A wire network of seven cells at flux 1/5 per square

· 1 1 2 ·
· 3 4 2 5
6 6 7 · ·

Equal digits mark the unit squares of one cell, and thin wires follow the cells' outlines. With f = 1/5 flux quanta per square, bound the lowest eigenvalue λ of (−i d/ds − a)², where a is the vector potential along a wire and junctions are Kirchhoff. In a superconductor, λ sets the Little–Parks shift of Tc.

Bounds are rounded outwards (lower ones down, upper ones up). Percentages come from the printed bounds.

From the picture's lower left corner, the junctions are at A(3, 3), B(1, 2), C(2, 2), D(3, 2), E(4, 2), F(1, 1), G(2, 1), H(3, 1), I(4, 1), J(2, 0). A ring of length P whose flux is δ from an integer costs at least (2πδ/P)². Share out each wire's kinetic energy among rings:

cells enclosed | wires | P | flux | level | share | share×level ≥
1 | AB AD BC CD | 6 | 2/5 | 4π²/225 | 2/5 | 0.0701
2 | AD AE DH EI HI | 6 | 2/5 | 4π²/225 | 1/5 | 0.0350
5 | EI EI′ | 4 | 1/5 | π²/100 | 1/2 | 0.0493
6 | FG FJ GJ | 6 | 2/5 | 4π²/225 | 1/10 | 0.0175
2, 4 | AD AE CD CG EI GH HI | 8 | 3/5 | π²/100 | 1/10 | 0.0098
2, 5 | AD AE DH EI′ HI | 8 | 3/5 | π²/100 | 3/10 | 0.0296
3, 4 | BC BF CD DH FG GH | 6 | 2/5 | 4π²/225 | 1/5 | 0.0350
3, 6 | BC BF CG FJ GJ | 8 | 3/5 | π²/100 | 2/5 | 0.0394
4, 7 | CD CG DH GJ HJ | 6 | 2/5 | 4π²/225 | 3/10 | 0.0526
6, 7 | FG FJ GH HJ | 8 | 3/5 | π²/100 | 3/10 | 0.0296
1, 2, 3, 4, 5 | AB AE BF EI′ FG GH HI | 12 | 7/5 | π²/225 | 1/5 | 0.0087
1, 2, 3, 4, 6 | AB AE BF EI FJ GH GJ HI | 14 | 8/5 | 4π²/1225 | 1/10 | 0.0032
1, 2, 3, 4, 7 | AB AE BF EI FG GJ HI HJ | 12 | 7/5 | π²/225 | 1/10 | 0.0043

No wire's shares may exceed 1 in all, and each wire collects share×level from every ring through it. The phase θ is for later.

wire | cells beside it | ℓ | θ = 2πf∫x dy | share used | cost per probability
AB | 1 | 3 | −2π/5 | 4/5 | 0.0701 + 0.0087 + 0.0032 + 0.0043 = 0.0863
AD | 1, 2 | 1 | −6π/5 | 1 | 0.0701 + 0.0350 + 0.0098 + 0.0296 = 0.1445
AE | 2 | 2 | −8π/5 | 1 | 0.0350 + 0.0098 + 0.0296 + 0.0087 + 0.0032 + 0.0043 = 0.0906
BC | 1, 3 | 1 | 0 | 1 | 0.0701 + 0.0350 + 0.0394 = 0.1445
BF | 3 | 1 | −2π/5 | 1 | 0.0350 + 0.0394 + 0.0087 + 0.0032 + 0.0043 = 0.0906
CD | 1, 4 | 1 | 0 | 1 | 0.0701 + 0.0098 + 0.0350 + 0.0526 = 0.1675
CG | 3, 4 | 1 | −4π/5 | 4/5 | 0.0098 + 0.0394 + 0.0526 = 0.1018
DH | 2, 4 | 1 | −6π/5 | 1 | 0.0350 + 0.0296 + 0.0350 + 0.0526 = 0.1522
EI | 2, 5 | 1 | −8π/5 | 1 | 0.0350 + 0.0493 + 0.0098 + 0.0032 + 0.0043 = 0.1016
EI′ | 5 | 3 | −2π | 1 | 0.0493 + 0.0296 + 0.0087 = 0.0876
FG | 3, 6 | 1 | 0 | 9/10 | 0.0175 + 0.0350 + 0.0296 + 0.0087 + 0.0043 = 0.0951
FJ | 6 | 4 | 0 | 9/10 | 0.0175 + 0.0394 + 0.0296 + 0.0032 = 0.0897
GH | 4, 7 | 1 | 0 | 9/10 | 0.0098 + 0.0350 + 0.0296 + 0.0087 + 0.0032 = 0.0863
GJ | 6, 7 | 1 | −4π/5 | 1 | 0.0175 + 0.0394 + 0.0526 + 0.0032 + 0.0043 = 0.1170
HI | 2 | 1 | 0 | 1 | 0.0350 + 0.0098 + 0.0296 + 0.0087 + 0.0032 + 0.0043 = 0.0906
HJ | 7 | 2 | −6π/5 | 7/10 | 0.0526 + 0.0296 + 0.0043 = 0.0865

The cheapest wire bounds the whole, so λ ≥ 0.0863, set by AB and GH. From above, London's trial state has constant modulus. If its phase winds (0, 1, 0, 0, 0, 1, 0) times around the cells, its loop currents 2πj obey Kirchhoff's equations, with lengths as resistances and winding − flux as the source:

6j₁ − j₂ − j₃ − j₄ = −2/5
−j₁ + 6j₂ − j₄ − j₅ = 1 − 2/5
−j₁ + 4j₃ − j₄ − j₆ = −1/5
−j₁ − j₂ − j₃ + 4j₄ − j₇ = −1/5
−j₂ + 4j₅ = −1/5
−j₃ + 6j₆ − j₇ = 1 − 2/5
−j₄ − j₆ + 4j₇ = −1/5

Thus j ≈ (−0.0815, 0.0668, −0.0716, −0.0844, −0.0333, 0.0795, −0.0512), and Σj×(right side) ≈ 0.1685. Times 4π², over the total length 25, this gives λ ≤ 0.2661. The windings (1, 0, 0, 0, 0, 1, 0) give the next-lowest value, 0.2669.

Solving on each wire gives an exact count. The levels below k² number Σ⌊kℓ/π⌋ plus the negative pivots of the Hermitian matrix with diagonal Σ cot kℓ and off-diagonals −Σexp(iθ)/sin kℓ.

Here every kℓ is below π, so only the pivots count.

k | pivots, A to J | count
0.4468 | 3.13, 4.07, 4.95, 3.61, 2.29, 2.20, 4.14, 4.24, 0.194, 0.0057 | 0
0.4469 | 3.12, 4.07, 4.94, 3.61, 2.29, 2.20, 4.14, 4.24, 0.192, −0.0095 | 1

The count gives 0.199630 ≤ λ ≤ 0.199720. The rings reach 43% of that upper bound, and London's exceeds it by 33%.

The three methods at this and other fields:

flux f | rings' bound, best shares | λ | London's bound | windings
1/16 | 0.0261 | 0.0417 to 0.0418 | 0.0426 | (0, 0, 0, 0, 0, 0, 0)
1/8 | 0.0686 | 0.134 to 0.135 | 0.171 | (0, 0, 0, 0, 0, 0, 0)
3/16 | 0.0915 | 0.189 to 0.190 | 0.261 | (1, 0, 0, 0, 0, 0, 0)
1/5 | 0.0904 | 0.199630 to 0.199720 | 0.267 | (0, 1, 0, 0, 0, 1, 0)
1/4 | 0.120 | 0.233 to 0.234 | 0.256 | (1, 1, 0, 0, 0, 1, 0)
3/8 | 0.0877 | 0.204 to 0.205 | 0.311 | (1, 1, 0, 0, 0, 1, 0)
1/2 | 0.122 | 0.195 to 0.196 | 0.341 | (1, 1, 0, 1, 0, 1, 0)